A local average in the repulsive lattice gas on the bilayer honeycomb lattice

The infinite bilayer honeycomb lattice has sites A, B, C and D in each cell (x,y). The bonds are A–B, A–C, A–C(−1,0), A–C(0,−1), B–D, B–D(−1,0), B–D(0,−1), C–D and their translates, where a bare letter means cell 0. Each site holds n = 0 or 1 particles. The Boltzmann weight has a factor (1/8)^(nᵢnⱼ) for each bond and 3^nᵢ for each site. Bound ⟨nᵢ⟩ on site D, averaged over the lattice's symmetries, in any periodic Gibbs state.

Bounds are rounded outwards (lower ones down, upper ones up), and the gaps between them come from the printed numbers.

Averaging over lattice symmetries keeps a state Gibbs. In a Gibbs state any finite set of free sites has Boltzmann probabilities given its boundary (the Dobrushin–Lanford–Ruelle equations), but the boundary's distribution is unknown. So any quantity's average lies between its least and greatest conditional mean, and terms that average to zero by symmetry may be added to it first. The tables give these conditional means, with one boundary state for each distinct row of means, and in each ⟨X⟩ is the wanted average.

Let site 0 = A be free, with the boundary 1 = B, 2 = C, 3 = C(−1,0), 4 = C(0,−1). Take X = n₀ and Y = (n₁ + n₂ + n₃ + n₄)/4. By symmetry ⟨X⟩ = ⟨Y⟩.
boundary | odds 0:1 | X | Y | X − (1/2)(X − Y) | X − (3/7)(X − Y)
0000 | 1:3 | 3/4 | 0 | 0.375 | 0.4286
0001 | 8:3 | 3/11 | 1/4 | 23/88 | 0.263
0011 | 64:3 | 3/67 | 1/2 | 0.272 | 0.240
0111 | 512:3 | 3/515 | 3/4 | 0.378 | 0.325
1111 | 4096:3 | 3/4099 | 1 | 0.500 | 0.4290
X − (1/2)(X − Y) is least at 0001, so ⟨X⟩ ≥ 23/88. X − (3/7)(X − Y) is greatest at 1111, so ⟨X⟩ ≤ 0.4290.

Let sites 0 = C(−1,0) and 1 = A be free, with the boundary 2 = A(−1,0), 3 = A(−1,1), 4 = D(−1,0), 5 = B, 6 = C, 7 = C(0,−1). Take X = (n₀ + n₁)/2, Y = (n₂ + n₃ + n₄ + n₅ + n₆ + n₇)/6, V = n₀n₁ and W = (n₀n₂ + n₀n₃ + n₁n₆ + n₁n₇ + n₄n₅)/5. By symmetry ⟨X⟩ = ⟨Y⟩ and ⟨V⟩ = ⟨W⟩.
boundary | odds 00:01:10:11 | X | Y | V | W | X − (5/14)(X − Y) − (3/8)(V − W) | X − (1/16)(X − Y) − (4/5)(V − W)
000000 | 8:24:24:9 | 33/65 | 0 | 9/65 | 0 | 999/3640 | 0.365
000001 | 64:24:192:9 | 117/289 | 1/6 | 9/289 | 33/1445 | 0.317 | 0.383
000011 | 512:24:1536:9 | 0.37914 | 1/3 | 9/2081 | 0.00634 | 0.364 | 0.378
000100 | 64:24:192:9 | 117/289 | 1/6 | 9/289 | 0 | 0.308 | 0.365
000101 | 512:24:1536:9 | 0.379 | 1/3 | 9/2081 | 0.003 | 0.362 | 0.375
000111 | 4096:24:12288:9 | 0.37553 | 1/2 | 9/16417 | 0.00080 | 0.420 | 0.38351
001001 | 512:192:192:9 | 201/905 | 1/3 | 9/905 | 0.0444 | 0.275 | 0.257
001011 | 4096:192:1536:9 | 0.1497 | 1/2 | 9/5833 | 0.0138 | 0.279 | 0.181
001100 | 512:192:192:9 | 201/905 | 1/3 | 9/905 | 1/5 | 0.333 | 0.381
001101 | 4096:192:1536:9 | 0.150 | 1/2 | 9/5833 | 0.207 | 0.352 | 0.336
001111 | 32768:192:12288:9 | 0.138 | 2/3 | 9/45257 | 0.202 | 0.402 | 0.332
010001 | 512:192:192:9 | 201/905 | 1/3 | 9/905 | 0.089 | 0.291 | 0.292
010011 | 4096:192:1536:9 | 0.1497 | 1/2 | 9/5833 | 0.0668 | 0.299 | 0.224
010101 | 4096:192:1536:9 | 0.1497 | 1/2 | 9/5833 | 0.0599 | 0.297 | 0.218
010111 | 32768:192:12288:9 | 0.138 | 2/3 | 9/45257 | 0.056 | 0.348 | 0.216
011011 | 32768:1536:1536:9 | 0.043 | 2/3 | 9/35849 | 0.026 | 0.275 | 0.103
011101 | 32768:1536:1536:9 | 0.0431 | 2/3 | 9/35849 | 0.2172 | 0.347 | 0.256
011111 | 262144:1536:12288:9 | 0.025 | 5/6 | 3×10⁻⁵ | 0.211 | 0.393 | 0.244
110011 | 32768:1536:1536:9 | 0.0431 | 2/3 | 9/35849 | 0.0345 | 0.279 | 0.109
110111 | 262144:1536:12288:9 | 0.0251 | 5/6 | 3×10⁻⁵ | 0.0201 | 0.321 | 0.092
111111 | 2097152:12288:12288:9 | 0.006 | 1 | 4×10⁻⁶ | 0.205 | 0.438 | 0.232
X − (5/14)(X − Y) − (3/8)(V − W) is least at 000000, so ⟨X⟩ ≥ 999/3640. X − (1/16)(X − Y) − (4/5)(V − W) is greatest at 000111, so ⟨X⟩ ≤ 0.3836.

Using every such identity gives a linear program for the boundary states' probabilities. Each row below adds one set of free sites, which replaces any that it contains. Gaps are relative to |⟨nᵢ⟩|, which is 0.338 at the last row's midpoint.
region added | unknowns | ⟨nᵢ⟩ ≥ | ⟨nᵢ⟩ ≤ | gap | time
each single site | 8 | 0.261 | 0.429 | 50% | <0.01 s
A, B | 13 | 0.276 | 0.396 | 36% | <0.01 s
C(−1,0), A | 37 | 0.281 | 0.379 | 29% | 0.02 s
C(−1,0), A, B | 72 | 0.295 | 0.374 | 23% | 0.02 s
C(0,−1), A(1,−1), A | 216 | 0.304 | 0.374 | 21% | 0.1 s
C(−1,0), D(−1,0), A, B | 190 | 0.304 | 0.374 | 21% | 0.07 s
A, C, D, A(1,0), A(0,1) | 150 | 0.308 | 0.374 | 20% | 0.08 s
C(0,−1), D(0,−1), A(1,−1), B(1,−1), A, B | 392 | 0.312 | 0.364 | 15% | 1 s
A, B, C, D, A(1,0), A(0,1), B(0,1) | 1,056 | 0.314 | 0.364 | 15% | 14 s
C(0,−1), D(0,−1), A(1,−1), A, B, C, D, A(1,0) | 2,144 | 0.318 | 0.358 | 12% | 140 s

In row 6, the range is [0.041, 0.418] from one region and its own symmetries alone, [0.288, 0.385] with identities between single sites and [0.301, 0.374] with those between pairs. The largest shifts, in total variation, that each neighbour alone can cause in a site's distribution sum to as much as 4×21/44 ≈ 1.91, so Dobrushin's criterion does not apply. With the weight (1/8)^(nᵢnⱼ) changed to w^(nᵢnⱼ), row 6 gives [0.281, 0.374] at w = 1/15, [0.332, 0.377] at w = 1/5 and [0.385, 0.400] at w = 1/3.